Choosing moments to bound the energy of dodecahexaene in the Hubbard model

The molecule is C₁₂H₁₄, with the SMILES C=CC=CC=CC=CC=CC=C. Its 12 carbons, numbered in that order, have one π orbital each, and the 11 bonds are 1–2–…–12. The Hamiltonian is H = −t Σ hᵢⱼ + U Σ nᵢ↑nᵢ↓, where hᵢⱼ = Σσ (c†ᵢσ cⱼσ + h.c.) hops along a bond. Here t = 1 and U = 1.5, so energies are in units of t.

E₀ is the lowest energy of this finite lattice model with 12 π electrons. Which of 10 families of constraints raise a lower bound on it most cheaply?

Bounds are rounded outwards (lower ones down, upper ones up). Unless stated otherwise, gaps and percentages come from the printed numbers.

The Hückel levels are ±1.942, ±1.771, ±1.497, ±1.136, ±0.709 and ±0.241, so 12 free electrons close a shell below a gap of 0.482, at a total of −14.59. With the interaction, the best determinant found, which breaks spin symmetry with |n↑ − n↓| up to 0.27, gives E₀ ≤ −10.099, and a Lanczos vector of spin 0 over 853,776 determinants gives E₀ ≤ −10.653. Their difference, 0.554, serves as the correlation energy.

A ground state makes the matrix ⟨A†B⟩ positive semidefinite for A, B in any list of operators, and has ⟨A†(Σnᵢ − 12)⟩ = 0, so the least ⟨H⟩ under these conditions is a lower bound. The first list has 1, cᵢσ, nᵢ, nᵢ↑nᵢ↓, cᵢ↑cᵢ↓, the spins Sᵢ and their adjoints. Averaging over spin rotations, particle–hole conjugation and the symmetry (1↔12, 2↔11, 3↔10, 4↔9, 5↔8, 6↔7) leaves 171 unknown moments, and the bound is −14.593, which up to rounding is no better than dropping the interaction. No state has the optimal moments found. They make atom 2 empty, single and double with probabilities p₀ = 0.000, p₁ = 1.000 and p₂ = 0.000, for which Cauchy–Schwarz limits √(⟨h₁₂⟩² + ⟨h₂₃⟩²) to √(8p₁)(√p₀ + √p₂) = 0.00, yet they have √(1.710² + 1.006²) = 1.98.

At atom 2 the equations of motion are
  [c₂↑, H] = −c₁↑ − c₃↑ + 1.5n₂↓c₂↑,
  [n₂↓c₂↑, H] = 1.5n₂↓c₂↑ − (n₂↓c₁↑ − S⁻₂c₁↓ + c†₁↓c₂↑c₂↓) − (n₂↓c₃↑ − S⁻₂c₃↓ + c†₃↓c₂↑c₂↓).
They suggest some of these 10 candidates, each taken together with adjoints, spin-rotated images and i ↔ j:
- Hubbard operators: nᵢ↓cᵢ↑ on the 12 atoms
- bond hops: c†ᵢσ cⱼσ′ on the 11 bonds
- spin-dressed electrons: Sᶻᵢcⱼ↑ + S⁻ᵢcⱼ↓ on the 11 bonds
- charge-dressed electrons: nᵢcⱼ↑ on the 11 bonds
- pair-dressed holes: c†ⱼ↓cᵢ↑cᵢ↓ on the 11 bonds
- exchange operators: Sᵢ·Sⱼ on the 11 bonds
- distant charge dressings: nᵢcₖ↑ on the 10 pairs i, k two bonds apart
- distant pair dressings: c†ₖ↓cᵢ↑cᵢ↓ on the 10 pairs i, k two bonds apart
- four-site density matrices: ρ ⪰ 0 on the 9 connected sets of four
- stationarity conditions: ⟨[H, A†B]⟩ = 0, true of any eigenstate, for A and B of the form cᵢ↑ or nᵢ↓cᵢ↑

Each round tries every candidate left. The table gives the share of the remaining gap that it closes, and in brackets the moments that it adds. Of those that close at least 2% and a third of the round's largest share, the best per added moment is kept. A row ends when its family is kept. We stop after five rounds. Figures for sets whose bounds aren't printed use unrounded values.

candidate | round 1 | round 2 | round 3 | round 4 | round 5
Hubbard operators | 90% (51)
bond hops | 88% (170) | 3% (170) | 11% (165) | 15% (116) | 12% (116)
spin-dressed electrons | 0% (116) | 53% (165)
charge-dressed electrons | 57% (116) | 18% (165) | 10% (255) | 16% (184) | 13% (184)
pair-dressed holes | 51% (105) | 10% (160) | 6% (260) | 23% (184) | 20% (184)
exchange operators | 0% (85) | 0% (85) | 0% (85) | 0% (56) | 0% (56)
distant charge dressings | 0% (101) | 13% (151) | 10% (242) | 15% (176) | 12% (176)
distant pair dressings | 0% (105) | 10% (155) | 8% (246) | 24% (180) | 20% (180)
four-site density matrices | 93% (1917) | 57% (1896) | 40% (1843)
stationarity conditions | 0% (66) | 0% (45) | 1% (45) | 17% (34)

round | added | moments | largest block | seconds for the kept set | E₀ ≥ | gap/correlation energy
1 | Hubbard operators | 222 | 12 | 0.1 | −11.052 | 72%
2 | spin-dressed electrons | 387 | 23 | 0.2 | −10.840 | 34%
3 | four-site density matrices | 2230 | 23 | 22 | −10.766 | 20%
4 | stationarity conditions | 2264 | 23 | 17 | −10.747 | 17%
5 | distant pair dressings | 2444 | 33 | 20 | −10.728 | 14%

The spin-dressed electrons work together with the Hubbard operators: they raise the bound by under 0.001 in round 1, but by 0.212 in round 2. Once the Hubbard operators are in, the gain from four-site density matrices falls from 3.657 to 0.227. Leaving one family out of the final set multiplies its gap by 1.24 (Hubbard operators), 1.78 (spin-dressed electrons), 2.3 (four-site density matrices), 1.16 (stationarity conditions) and 1.25 (distant pair dressings).

Here are some uncertified moments of the optima found, beside the symmetry-averaged trial state's. Spin correlations are left out where the energy needn't fix them yet.

moment | round 1 | round 2 | round 5 | trial state
⟨n₁↑n₁↓⟩ | 0.126 | 0.147 | 0.158 | 0.164
⟨n₂↑n₂↓⟩ | 0.177 | 0.185 | 0.188 | 0.190
⟨n₃↑n₃↓⟩ | 0.149 | 0.171 | 0.179 | 0.190
⟨n₄↑n₄↓⟩ | 0.165 | 0.181 | 0.188 | 0.193
⟨n₅↑n₅↓⟩ | 0.157 | 0.177 | 0.183 | 0.193
⟨h₁₂⟩ | 1.556 | 1.586 | 1.621 | 1.633
⟨h₂₃⟩ | 1.054 | 1.015 | 0.968 | 0.958
⟨h₃₄⟩ | 1.309 | 1.368 | 1.403 | 1.441
⟨h₄₅⟩ | 1.159 | 1.118 | 1.082 | 1.047
⟨h₅₆⟩ | 1.260 | 1.323 | 1.356 | 1.401
⟨S₁·S₂⟩ | – | −0.378 | −0.380 | −0.380
⟨S₂·S₃⟩ | – | −0.175 | −0.137 | −0.125
⟨S₃·S₄⟩ | – | −0.291 | −0.288 | −0.287
⟨S₄·S₅⟩ | – | −0.198 | −0.176 | −0.148

The mean occupations per one-electron orbital, each rounded on its own, are:

level | round 1 | round 2 | round 5 | trial state
−1.942 | 1.982 | 1.976 | 1.972 | 1.974
−1.771 | 1.978 | 1.972 | 1.971 | 1.971
−1.497 | 1.970 | 1.967 | 1.965 | 1.965
−1.136 | 1.950 | 1.956 | 1.956 | 1.955
−0.709 | 1.884 | 1.919 | 1.922 | 1.933
−0.241 | 1.541 | 1.737 | 1.800 | 1.873
0.241 | 0.459 | 0.263 | 0.200 | 0.127
0.709 | 0.116 | 0.080 | 0.078 | 0.067
1.136 | 0.050 | 0.044 | 0.044 | 0.045
1.497 | 0.030 | 0.033 | 0.035 | 0.035
1.771 | 0.022 | 0.028 | 0.029 | 0.029
1.942 | 0.018 | 0.024 | 0.028 | 0.026

With the multipliers checked in interval arithmetic, the families kept give −10.728 ≤ E₀ ≤ −10.653. For other values of U, here is the bracket with the first list and Hubbard operators, and the share of it that one more family closes. Families that would need 1800 moments or more in the original model are left out.

U | 1 | 2 | 4 | 8 | 16
E₀ ≤ | −11.840 | −9.593 | −6.526 | −3.728 | −1.943
E₀ ≥ | −12.054 | −10.176 | −7.573 | −4.788 | −2.640
bond hops | <0.1% | 7% | 12% | 5% | 2%
spin-dressed electrons | 51% | 54% | 54% | 55% | 57%
charge-dressed electrons | 18% | 18% | 18% | 19% | 16%
pair-dressed holes | 11% | 9% | 8% | 6% | 2%
exchange operators | 0% | 0% | 0% | 0% | 0%
distant charge dressings | 17% | 10% | 4% | 1% | 0.1%
distant pair dressings | 14% | 8% | 3% | 1% | 0.1%
stationarity conditions | 0% | 0% | 0% | 0% | 0%